Is Seidl's plan optimal for three electrons with a softened Coulomb repulsion?

On a continuous line, the unit cells from x = 0 to 6 have constant densities ρ = A 0.2, B 0.5, C 0.85, D 0.45, E 0.25, F 0.75. Pairs at distance d repel with w = 1/√(d² + 4). V is the least mean repulsion of any plan, a joint distribution of the 3 positions with density ρ.

Bounds on V are rounded outwards (lower ones down, upper ones up), and percentages come from the printed numbers. Numbers after “at least” are rounded down, and those after “within” up, as is the constant κ.

With ∫xρ = 9.8 and ∫x²ρ = 40.00, the mean d² of a pair is at most (40.00 − 96.04/3) ≈ 7.99, which would need a fixed centre of mass. As w is falling and convex in d², V ≥ 0.866.

The running totals of ρ are 0.2, 0.7, 1.55, 2, 2.25, 3. Seidl's plan puts particles where they reach t, t + 1 and t + 2, for t uniform in (0, 1), moving linearly through
t | positions | repulsion, at the unrounded positions
0 | 0, 2.35, 4 | 0.933
0.2 | 1, 2.59, 4.8 | 0.960
0.25 | 1.1, 2.65, 5 | 0.947
0.55 | 1.7, 3, 5.4 | 0.977
0.7 | 2, 3.33, 5.6 | 0.990
1 | 2.35, 4, 6 | 0.980
Integrating over t gives V ≤ 0.968220. The plan would be optimal if w were convex in d, but w is concave below d ≈ 1.41. The tangent at d = 2.55 stays under w down to 0, and using it on that stretch makes w convex and gives V ≥ 0.954061. The two differ because neighbours come within 1.30.

A plan on cell centres becomes a continuous one, with the same distances, when all particles slide together across their cells. This one gives V ≤ 0.9753:
probability | cells | d | repulsion, rounded
0.2 | ACE | 2, 4, 2 | 0.35355 + 0.22361 + 0.35355 = 0.93071
0.05 | BCE | 1, 3, 2 | 0.44721 + 0.27735 + 0.35355 = 1.07811
0.45 | BDF | 2, 4, 2 | 0.35355 + 0.22361 + 0.35355 = 0.93071
0.3 | CCF | 0, 3, 3 | 0.50000 + 0.27735 + 0.27735 = 1.05470

For a lower bound, take any plan and round each coordinate up or down at random, independently and without bias, to a mesh of spacing h. That adds a variance of h²/6 on average, so if w″ ≤ κ the repulsion rises by at most κh²/6 for each pair, or κh²/2 in all. Here w″ peaks at d² = 6, and κ = 0.0253 suffices. Whatever the plan, each cell's weight goes equally to its ends, giving node occupations m. So for any potential u on the nodes, the rounded plan costs at least the mesh bound, Σmu + min(repulsion − Σu), minimized over all their configurations. For h = 1, with an optimal u rounded:
x = 0, 1, 2, 3, 4, 5, 6: m = 0.1, 0.35, 0.675, 0.65, 0.35, 0.5, 0.375; u = 0, 0.124, 0.2714, 0.2948, 0.2774, 0.1359, 0.006
Rounded down, Σmu is 0.58550 and the minimum is 0.37590, with particles at 1, 4 and 4.

Finer meshes, with upper bounds from sliding plans across cells of side h (the best of which stands for V in gap/V), give
h | nodes | mesh bound | κh²/2, rounded up | V ≥ | V ≤ | gap/V | time
1 | 7 | 0.9614 | 0.0127 | 0.9487 | 0.9753 | 2.8% | 0.01 s
1/2 | 13 | 0.9651 | 0.0032 | 0.9619 | 0.9694 | 0.78% | 0.01 s
1/4 | 25 | 0.96556 | 0.00080 | 0.96476 | 0.96667 | 0.20% | 0.02 s
1/8 | 49 | 0.96579 | 0.00020 | 0.96559 | 0.96611 | 0.054% | 0.04 s
1/16 | 97 | 0.965841 | 0.000050 | 0.965791 | 0.965946 | 0.016% | 0.2 s
1/32 | 193 | 0.965869 | 0.000013 | 0.965856 | 0.965889 | 0.0034% | 0.6 s

In the finest mesh plan, particles can coincide, and the centre of mass has variance 0.22, against 0.29 in Seidl's. A particle's mean distance to its nearest neighbour, by its cell, is (uncertified)
cell | A | B | C | D | E | F
Seidl's plan | 1.97 | 1.41 | 1.54 | 1.43 | 2.00 | 2.27
mesh plan | 2.17 | 1.69 | 1.13 | 1.66 | 1.77 | 2.35

The best of these bounds are 0.965856 ≤ V ≤ 0.965889, so Seidl's plan is too high by at least 0.24%. Changing the range in w = 1/√(d² + s), and taking the better of the mesh h = 1/16 and the bounds from Seidl's plan:
s | V ≥ | V ≤ | Seidl's plan | which is
0.25 | 1.3375 | 1.3376 | 1.3376 | optimal, as the tangent at d = 0.64 leaves w unchanged at all its distances
1 | 1.2221 | 1.2222 | 1.2222 | optimal, as the tangent at d = 1.28 leaves w unchanged at all its distances
9 | 0.76673 | 0.76679 | 0.77321 | too high by at least 0.83%
36 | 0.45599 | 0.45601 | 0.45908 | too high by at least 0.67%